Casimir bounds for Cu₆Mn₄ as a polyhedron of 6 triangles and 5 quadrilaterals

Sites 1, 3, 5, 6, 7, 9 are Cu²⁺ (s = 1/2); sites 2, 4, 8, 10 are Mn²⁺ (s = 5/2). H = Σ J Sᵢ·Sⱼ over 19 bonds (model values, cm⁻¹):
J = 60 on 1–5, 1–7, 3–5, 5–6, 5–7, 6–7, 7–9
J = 30 on 1–2, 2–3, 3–4, 4–5, 6–10, 7–8, 8–9, 9–10
J = 3 on 2–4, 2–8, 4–10, 8–10
Bound E₀, the lowest of its 82,944 energies, by splitting H into solvable pieces.

Bounds, including those in the coupled state's steps, are rounded outwards (lower ones down, upper ones up). Gaps, the slack and its shares come from the printed numbers.

If H is a sum of pieces, E₀ is at least the sum of their lowest eigenvalues. S(A) sums the spins on the sites A, so S(A)² = Σ s(s+1) + 2Σ Sᵢ·Sⱼ. Two such spins of sizes a and b, coupled to c (written a ⊗ b → c), have S(A)·S(B) = [c(c+1) − a(a+1) − b(b+1)]/2. Images are under (1 6)(2 10)(3 9)(4 8)(5 7).

Minimizing each bond, E₀ ≥ −8×30×(1/2)×(5/2 + 1) − 7×60×(1/2)×(1/2 + 1) − 4×3×(5/2)×(5/2 + 1) = −840. That would need S₂·S(1,3,4,8) = −2×1.75 − 2×8.75 = −21, below its minimum −17.5.

A star is a site with some of its neighbours. A linear program shares the couplings among stars:
  30 S₅·S(1,3,4,6,7) ≥ −30×(1/2)×(9/2 + 1) = −82.5; likewise S₇·S(1,5,6,8,9)
  1.5 S₂·S(1,3,4,8) ≥ −1.5×(5/2)×(6 + 1) = −26.25; likewise S₁₀·S(4,6,8,9)
  28.5 S₁·S(2,5,7) ≥ −28.5×(1/2)×(7/2 + 1) = −64.125; likewise S₆·S(5,7,10)
  28.5 S₃·S(2,4,5) ≥ −28.5×(1/2)×(11/2 + 1) = −92.625; likewise S₉·S(7,8,10)
  1.5 S₄·S(2,3,10) ≥ −1.5×(5/2)×(11/2 + 1) = −24.375; likewise S₈·S(2,9,10)
  1.5 S₅·S(1,3,6) ≥ −1.5×(1/2)×(3/2 + 1) = −1.875; likewise S₇·S(1,6,9)
Pairs in several pieces get their full J: 28.5 + 1.5 = 30 on 1–2, 2–3, 3–4; 30 + 28.5 + 1.5 = 60 on 1–5, 1–7, 3–5; 2×1.5 = 3 on 2–4, 2–8; 2×30 = 60 on 5–7 (and pairs equivalent by symmetry). So E₀ ≥ −2×82.5 − 2×26.25 − 2×64.125 − 2×92.625 − 2×24.375 − 2×1.875 = −583.5. No weights do better: ⟨Sᵢ·Sⱼ⟩ = −1.5 on 1–2, 3–4, 6–10, 8–9; −0.5 on 1–5, 3–5, 6–7, 7–9; −0.25 on 1–7, 5–6, 5–7; −1.25 on 2–3, 4–5, 7–8, 9–10; −8.5 on 2–4, 8–10; −6.25 on 2–8, 4–10 obeys all such inequalities at this energy. But it makes S(2,3,4)² = 18.25 + 2×(−1.25 − 8.5 − 1.5) = −4.25, below its minimum 0.75.

Adding triangles:
  30 S₅·S(1,3,4,6,7) ≥ −30×(1/2)×(9/2 + 1) = −82.5; likewise S₇·S(1,5,6,8,9)
  27 S₁·S(2,5,7) ≥ −27×(1/2)×(7/2 + 1) = −60.75; likewise S₆·S(5,7,10)
  27 S₃·S(2,4,5) ≥ −27×(1/2)×(11/2 + 1) = −87.75; likewise S₉·S(7,8,10)
  3 S₅·S(1,3,6) ≥ −3×(1/2)×(3/2 + 1) = −3.75; likewise S₇·S(1,6,9)
  3 S₂·S(1,8) ≥ −3×(5/2)×(3 + 1) = −30; likewise S₁₀·S(4,6)
  1.5 S(2,3,4)² ≥ 1.5×(1/2)×(3/2) = 1.125; likewise S(8,9,10)²
Pairs in several pieces get their full J: 27 + 3 = 30 on 1–2, 2–3, 3–4; 30 + 27 + 3 = 60 on 1–5, 1–7, 3–5; 2×30 = 60 on 5–7 (and pairs equivalent by symmetry). Subtract the squares' s(s+1) terms, 3×0.75 + 6×8.75 = 54.75. So E₀ ≥ −2×82.5 − 2×60.75 − 2×87.75 − 2×3.75 − 2×30 + 2×1.125 − 54.75 = −582. Bicliques such as S(2,5)·S(1,3,4) gain nothing.

Any state's mean energy bounds E₀ from above. A collinear state with 2, 5, 7, 10 down frustrates 3–4, 5–7, 8–9 and gives −6×37.5 − 4×18.75 − 6×15 + 15 + 2×37.5 = −300. In a coupled state Sᵢ acts as gᵢS(A) (projection theorem), with g = 1 at first. Joining A to B adds the energy K times the product S(A)·S(B), where K = Σ J gᵢgⱼ over the bonds between them:
  Align S(2,7) to 3: g = 1/6 for s = 1/2 and 5/6 for s = 5/2.
  Align S(3,8) to 3: g = 1/6 for s = 1/2 and 5/6 for s = 5/2.
  Align S(4,9) to 3: g = 1/6 for s = 1/2 and 5/6 for s = 5/2.
  Align S(5,10) to 3: g = 1/6 for s = 1/2 and 5/6 for s = 5/2.
  S₁ with S(2,7), 1/2 ⊗ 3 → 5/2: product (8.75 − 0.75 − 12)/2 = −2, K = 30×(5/6) + 60×(1/6) = 35, energy −70; g scales by (0.75 − 2)/8.75 = −1/7 and 8/7.
  S(1,2,7) with S(3,8), 5/2 ⊗ 3 → 1/2: product (0.75 − 8.75 − 12)/2 = −10, K = 30×(1/6)×(20/21) + 3×(5/6)×(20/21) + 30×(4/21)×(5/6) = 250/21, energy −2500/21; g scales by (8.75 − 10)/0.75 = −5/3 and 8/3.
  S(1,2,3,7,8) with S(4,9), 1/2 ⊗ 3 → 5/2: product (8.75 − 0.75 − 12)/2 = −2, K = 3×(−100/63)×(5/6) + 30×(4/9)×(5/6) + 60×(−20/63)×(1/6) + 30×(1/6)×(20/9) = 950/63, energy −1900/63; g scales by (0.75 − 2)/8.75 = −1/7 and 8/7.
  S(1,2,3,4,7,8,9) with S(5,10), 5/2 ⊗ 3 → 1/2: product (0.75 − 8.75 − 12)/2 = −10, K = 4670/441, energy < −105.8956; g scales by (8.75 − 10)/0.75 = −5/3 and 8/3.
  S(1…5,7,8,9,10) with S₆, 1/2 ⊗ 1/2 → 0: product (0 − 0.75 − 0.75)/2 = −0.75, K = 60×(4/9) + 60×(−100/1323) + 30×(20/9) = 39160/441, energy −9790/147.
So E₀ ≤ −70 − 2500/21 − 1900/63 − 105.8956 − 9790/147 < −391.70, with S = 0.

method | certified E₀ | relative gap to −419.02
19 bonds | ≥ −840.00 | 100%
+ 112 stars | ≥ −583.50 | 39%
+ 6 triangles | ≥ −582.00 | 39%
+ 12 bicliques | ≥ −582.00 | 39%
+ mixtures of S(A)², S(B)², S(A)·S(B) (0.6 s) | ≥ −443.85 | 5.9%
SDP, ⟨O†O⟩ ≥ 0 for O linear in the spins (25 moments, <0.1 s) | ≥ −672.33 | 60%
SDP, O quadratic (431 moments, 0.2 s) | ≥ −425.80 | 1.6%
collinear | ≤ −300.00 | 28%
coupled | ≤ −391.70 | 6.5%
matrix-product state (42 multiplets kept, S = 0, 0.6 s) | ≤ −419.02 | 0

Uncertified ⟨Sᵢ·Sⱼ⟩, averaged over images, in the matrix-product state (coupled state in brackets): −1.57 (−1.67) on 1–2, −0.22 (0.06) on 1–5, −0.31 (−0.33) on 1–7, −1.40 (−1.59) on 2–3, −1.90 (2.65) on 2–4, −7.52 (−7.94) on 2–8, −0.52 (−0.74) on 3–4, −0.04 (0.11) on 3–5, −1.52 (−1.59) on 4–5, 0.11 (−0.08) on 5–7. The last split's slack, −419.02 + 582 = 162.98, divides among its pieces by how far their means in that state (from unrounded correlations) exceed their minima:
piece | mean | minimum | share with images
27 S₃·S(2,4,5) | −53 | −87.75 | 43%
30 S₅·S(1,3,4,6,7) | −59.3 | −82.5 | 28%
1.5 S(2,3,4)² | 16 | 1.125 | 18%
27 S₁·S(2,5,7) | −56.9 | −60.75 | 5%
3 S₂·S(1,8) | −27.3 | −30 | 3%
3 S₅·S(1,3,6) | −1.7 | −3.75 | 3%